The third gap of the optical superlattice −3 cos 2x + 5 cos 4x

An atom on the infinite line has H = −d²/dx² + V with V = −3 cos 2x + 5 cos 4x, of period π, in recoil units. Bound the gap between bands 3 and 4.

Bounds are rounded outwards (lower ones down, upper ones up). Percentages, and bounds on the gap for this V, come from the printed numbers.

V is even, so by Floquet theory gap n lies between the levels aₙ and bₙ that grow out of cos nx and sin nx. Here they are a₃ and b₃, of antiperiod π. Subdividing the period proves V ≥ v = −5.23, against −8 from the amplitudes alone.

a₃ is the second level among cos x, cos 3x, cos 5x, …, where
V cos x = −1.5 cos x + cos 3x + 2.5 cos 5x
V cos 3x = cos x − 1.5 cos 5x + 2.5 cos 7x
V cos 5x = 2.5 cos x − 1.5 cos 3x − 1.5 cos 7x + 2.5 cos 9x
V cos 7x = 2.5 cos 3x − 1.5 cos 5x − 1.5 cos 9x + 2.5 cos 11x
Twice the mean of f(H − E)g, for f and g up to cos 7x, is the matrix

  [−0.5 − E, 1, 2.5, 0]
  [1, 9 − E, −1.5, 2.5]
  [2.5, −1.5, 25 − E, −1.5]
  [0, 2.5, −1.5, 49 − E]

At E = 8.874 its pivots in Gaussian elimination (exact in sign) are −9.37, 0.233, 10.3 and −0.200. As two are negative, min–max gives a₃ < 8.874. On the omitted waves H − E ≥ q² + v − E, where q ≥ 9 is the wave number. So the Schur complement is at least the matrix minus Σ uuᵀ/(q² + v − E), with u each wave's column of couplings. For the lower bound take E = 8.872:

omitted | u | denominator
cos 9x | (0, 0, 2.5, −1.5) | 81 − 5.23 − 8.872 = 66.898
cos 11x | (0, 0, 0, 2.5) | 121 − 5.23 − 8.872 = 106.898

The entries that change are
(3, 3): 16.128 − 6.25/66.898 ≈ 16.03457
(3, 4): −1.5 + 3.75/66.898 ≈ −1.44394
(4, 4): 40.128 − 2.25/66.898 − 6.25/106.898 ≈ 40.03590

The pivots become −9.37, 0.235, 10.2 and 0.0309. As only one is negative, a₃ ≥ 8.872.

b₃ is the second level among sin x, sin 3x, sin 5x, …, where
V sin x = 1.5 sin x − 4 sin 3x + 2.5 sin 5x
V sin 3x = −4 sin x − 1.5 sin 5x + 2.5 sin 7x
V sin 5x = 2.5 sin x − 1.5 sin 3x − 1.5 sin 7x + 2.5 sin 9x
V sin 7x = 2.5 sin 3x − 1.5 sin 5x − 1.5 sin 9x + 2.5 sin 11x
Up to sin 7x the matrix is

  [2.5 − E, −4, 2.5, 0]
  [−4, 9 − E, −1.5, 2.5]
  [2.5, −1.5, 25 − E, −1.5]
  [0, 2.5, −1.5, 49 − E]

At E = 10.4 its pivots are −7.90, 0.625, 3.16 and −0.324. As two are negative, b₃ < 10.4. For the lower bound take E = 10.395:

omitted | u | denominator
sin 9x | (0, 0, 2.5, −1.5) | 81 − 5.23 − 10.395 = 65.375
sin 11x | (0, 0, 0, 2.5) | 121 − 5.23 − 10.395 = 105.375

The entries that change are
(3, 3): 14.605 − 6.25/65.375 ≈ 14.5094
(3, 4): −1.5 + 3.75/65.375 ≈ −1.4426
(4, 4): 38.605 − 2.25/65.375 − 6.25/105.375 ≈ 38.5113

The pivots become −7.90, 0.632, 3.18 and 0.206. As only one is negative, b₃ ≥ 10.395.

So 1.521 ≤ b₃ − a₃ ≤ 1.528. With other numbers of waves in each sector:

waves | a₃ | b₃ | uncertainty/gap | time
2 | [8.79, 9.11] | [10.15, 10.91] | 71% | 2 ms
3 | [8.85, 9.02] | [10.38, 10.51] | 20% | 2 ms
4 | [8.8721, 8.8734] | [10.3955, 10.3992] | 0.33% | 2 ms
5 | [8.87219, 8.87239] | [10.39584, 10.39599] | 0.023% | 2 ms
6 | [8.87220372, 8.87220454] | [10.3958515, 10.3958539] | 0.00021% | 2 ms

The gap therefore lies in [1.52364696, 1.52365018]. Against b₃ ≈ 10.395852 (from a more precise calculation), the upper bound from four waves, 10.399127, is 0.003275 too high and the lower one, 10.395570, is 0.000282 too low. Using the smallest denominator throughout would leave it 0.000382 too low. Aronszajn's projection of V − v on the same waves leaves it 0.000186 too low.

Perturbatively, a₃ − b₃ is about twice the amplitude for scattering from wave number −3 to 3. Keeping only forward steps:
−3 → −1 → 1 → 3: (−1.5)×(−1.5)×(−1.5)/(8×8) ≈ −0.0527
−3 → −1 → 3: (−1.5)×2.5/8 ≈ −0.469
−3 → 1 → 3: 2.5×(−1.5)/8 ≈ −0.469
Twice their sum is about −1.98, which is 1.30 times the true value.

Changing one amplitude:

amplitude of cos 4x | a₃ − b₃
−5 | [1.52, 1.53]
0 | [−0.101, −0.100]
2.5 | [−0.929, −0.928]
5 | [−1.53, −1.52]
10 | [−1.93, −1.92]
15 | [−1.71, −1.70]

The change of sign proves that gap 3 closes for some amplitude between −5 and 0.